Local energies of the spin-(½, 1, 1) Heisenberg trimerized chain with rhombic anisotropy

Each cell n ∈ ℤ has spins aₙ, bₙ and cₙ of lengths ½, 1 and 1 (ħ = 1), and

H = Σₙ [aₙ·bₙ + bₙ·cₙ + 2 cₙ·aₙ₊₁ − [(bˣₙ)² − (bʸₙ)²] − [(cˣₙ)² − (cʸₙ)²]].

Bound the ground-state energy per cell, e, by Barta's inequality with Jastrow functions.

Bounds are rounded outwards (lower ones down, upper ones and ⟨H⟩ up). Gaps come from the printed bounds.

Turning a₁, c₁, b₂, a₃, c₃, b₄, … by π about z leaves no positive off-diagonal element. The ground state is then nonnegative, so for any ψ > 0, e is an average of the local energy Hψ/ψ per cell over configurations, and at least its minimum. For spins of length s and z component m, put ψ = φ Π √binomial(2s, s + m). A step from m to m ± 1 then contributes s ∓ m in place of a square root. A pattern lists the sites in the order a₁, b₁, c₁, a₂, … and repeats. In patterns, +, 0 and − are m = 1, 0 and −1.

For φ = 1 the local energy is 0.5 on ↑++, −2.5 on ↑+0, −7.5 on ↑+−, −1.5 on ↑0+, −5.5 on ↑0− and −9.5 on ↑−+↓+−, and a search of all patterns finds nothing lower than −9.5.

For φ = Πₙ u^((bᶻₙ)²) v^((cᶻₙ)²), lowering aᶻₙ and raising bᶻₙ multiplies φ by u^(2bᶻₙ + 1); lowering bᶻₙ and raising cᶻₙ, by u^(−2bᶻₙ + 1) v^(2cᶻₙ + 1); lowering cᶻₙ and raising aᶻₙ₊₁, by v^(−2cᶻₙ + 1); lowering bᶻₙ twice, by 1; lowering cᶻₙ twice, by 1 (with the values before the move).

pattern | local energy | at u = 5/3, v = 2
↑++ | 0.5 | 0.5000
↑+0 | −0.5 − u⁻¹v − v | −3.7000
↑+− | −3.5 − 2(u⁻¹v⁻¹ + v⁻¹) | −5.1000
↑0+ | −uv⁻¹ − 0.5u | −1.6667
↑00 | −v − 0.5u − uv | −6.1667
↑−0 | −1.5 − u⁻¹ − u⁻¹v − v | −5.3000
↑−+↓+− | −4.5 − 2(u⁻¹v⁻¹ + v⁻¹) − u⁻¹ | −6.7000

Each piece of the local energy depends on at most two consecutive spins, so a configuration is a path through overlapping words, and the lowest is a cycle. The table shows a few, including the lowest from a search of them all, the pattern ↑−+↓+−, so e ≥ −6.7.

A matrix-product state of bond dimension 32 gives e ≤ −4.379. Each row below optimizes one factor for every product of z components of its type and of even degree. Distances count places in the order above. The factors printed above were simplified, so a row of the same type can do better. A gap is the distance to −4.379 as a fraction of |e| ≈ 4.379.

products | factors | e ≥ | gap | some lowest patterns | ⟨H⟩ in ψ | time
one site | 2 | −6.584 | 50% | ↑00, ↑−+↓+− | −3.439 | 0.02 s
pairs, distance ≤ 1 | 5 | −4.818 | 10% | ↑++↓−−, ↑+0↓−0, ↑00↓00 | −4.298 | 0.04 s
pairs, distance ≤ 2 | 8 | −4.802 | 9.7% | ↑++↓−−, ↑+0↓−0, ↑00↓00 | −4.297 | 0.04 s
pairs, distance ≤ 3 | 11 | −4.693 | 7.2% | ↓−+, ↑00↓00, ↑−+↓+− | −4.302 | 0.2 s
pairs, distance ≤ 4 | 14 | −4.689 | 7.1% | ↑+−, ↓−+, ↑+−↑−− | not computed | 0.9 s
degree ≤ 4, distance ≤ 1 | 6 | −4.790 | 9.4% | ↑+0↓−0, ↑00↓00, ↑0−↓0+ | −4.298 | 0.03 s
degree ≤ 4, distance ≤ 2 | 16 | −4.602 | 5.1% | ↑+0↓−0, ↑0+↑−0, ↑00↓00 | −4.361 | 0.1 s

So local energies and that state give −4.602 ≤ e ≤ −4.379. The lower bound comes from the optimized factors of the row “degree ≤ 4, distance ≤ 2”, by a separate certificate that is not printed. For comparison, locally translation-invariant density matrices on six spins give e ≥ −4.441 (0.8 s), a gap of 0.062, which is 3.6 times narrower than the 0.223 of local energies. Altogether, with those density matrices, −4.441 ≤ e ≤ −4.379.